Random pinning in a harmonic edge-centred diamond lattice: the zero-point energy

Atoms of mass 1 (A) and 2 (B) on the infinite edge-centred diamond lattice (a B site divides each bond of a diamond lattice of A sites) have one displacement x each. An A site (1/3 of all) has 4 neighbours, and a B site has 2 neighbours. A bond costs ½K(x_i − x_j)², with K = 1, and each site has a tether ½x². Independently, with probability 1/5, each tether has its stiffness multiplied by 9.
Bound the quantum ground-state energy per atom, e, with ħ = 1.

Bounds and ranges, including those in percent, are rounded outwards (lower ends down, upper ends up). Gaps and other percentages come from the printed bounds.

Let ξ = 1 or 9 be the factor on a tether's stiffness, so that ξ_k = ⟨ξᵏ⟩ = 2.6, 17, 146.6, 1313. With D the force-constant matrix in mass-weighted coordinates, e = ½ tr √D per atom. This is 0.761063 to 0.761064 if every ξ = 1, and 1.379312 to 1.379313 if every ξ = 9. It is jointly concave in the ξ's and, as a trace norm, jointly convex in their square roots. By Jensen's inequality, the uniform crystal with ξ = 2.6 gives e ≤ 0.9227, and that with ξ = 1.96 = ⟨√ξ⟩² gives e ≥ 0.8623. Raising one ξ lowers D^(−1/2), and with it the slope of e in any other, so e is also concave in the probability. Two pure domains thus give e ≥ 4/5 × 0.761063 + 1/5 × 1.379312 ≥ 0.8847.

At most μ₀ = 1 mode per atom can have ω > 0. The moments μ_k = tr Dᵏ per atom are sums over closed walks on the atoms. Staying has the weight (4 + ξ)/m on A and (2 + ξ)/m on B, and stepping along a bond −K/m. Using one tether j times brings a factor ξ_j:
μ₁ = 2 + (2/3)ξ₁ = 56/15
μ₂ = 22/3 + (10/3)ξ₁ + ½ξ₂ = 49/2
μ₃ = 32 + 20ξ₁ + (9/2)ξ₂ + (5/12)ξ₃ = 2659/12
μ₄ = 436/3 + (356/3)ξ₁ + (109/3)ξ₂ + (4/3)ξ₁² + (17/3)ξ₃ + (3/8)ξ₄ = 2403.655

Now 2e sums ω over the modes, and μ_k sums ω²ᵏ. By Hölder's inequality, e ≤ ½√(μ₀μ₁) ≤ 0.9661 and e ≥ ½√(μ₁³/μ₂) ≥ 0.7286. Polynomials that are nonnegative for ω ≥ 0 and have no odd power beyond ω, summed over the modes, do better:
(ω − 1.5)²(ω − 3)²(ω² + 9ω + 24.75) = ω⁶ − 27ω⁴ + 379.6875ω² − 820.125ω + 501.1875 ≥ 0, so 1640.25e ≤ 501.1875μ₀ + 379.6875μ₁ − 27μ₂ + μ₃, or e ≤ 0.9016.
ω(ω − 2)²(ω − 4)²(11ω³ + 132ω² + 556ω + 864) = 11ω⁸ − 456ω⁶ + 6576ω⁴ − 47360ω² + 55296ω ≥ 0, so 110592e ≥ 47360μ₁ − 6576μ₂ + 456μ₃ − 11μ₄, or e ≥ 0.8165.

Such polynomials with n double roots need the moments up to μ_2n, and the best roots are Gauss nodes. The moments are exact, from an expansion in the fluctuations of ξ with the listed number of terms.
n | μ_2n/μ_(2n−1) | terms | e ≥ | e ≤ | gap/upper bound | seconds from n − 1 to n
2 | 10.8 | 32 | 0.828 | 0.901 | 8.1% | 0.003
3 | 12.6 | 92 | 0.8802 | 0.8869 | 0.76% | 0.004
4 | 13.1 | 254 | 0.88483 | 0.88633 | 0.17% | 0.003
5 | 13.2 | 682 | 0.88536 | 0.88618 | 0.093% | 0.006
6 | 13.2 | 1789 | 0.885895 | 0.886138 | 0.027% | 0.01
8 | 13.2 | 11904 | 0.886117 | 0.886128 | 0.0012% | 0.08
9 | 13.2 | 30490 | 0.886121 | 0.886128 | 0.00079% | 0.2
In all, 0.886121 ≤ e ≤ 0.886128.

The random mixture lies 0.159% to 0.160% above two pure domains. At other probabilities, with n = 13:
probability | μ₁ | μ₂ | e ≥ | e ≤ | excess over domains
0.1 | 3.2 | 107/6 | 0.823693 | 0.823694 | 0.097% to 0.098%
0.25 | 4 | 167/6 | 0.917271 | 0.917272 | 0.179% to 0.180%
0.5 | 16/3 | 44.5 | 1.072316 | 1.072317 | 0.198% to 0.199%
0.75 | 20/3 | 367/6 | 1.226300 | 1.226301 | 0.126% to 0.127%
0.9 | 112/15 | 427/6 | 1.318219 | 1.318220 | 0.055% to 0.056%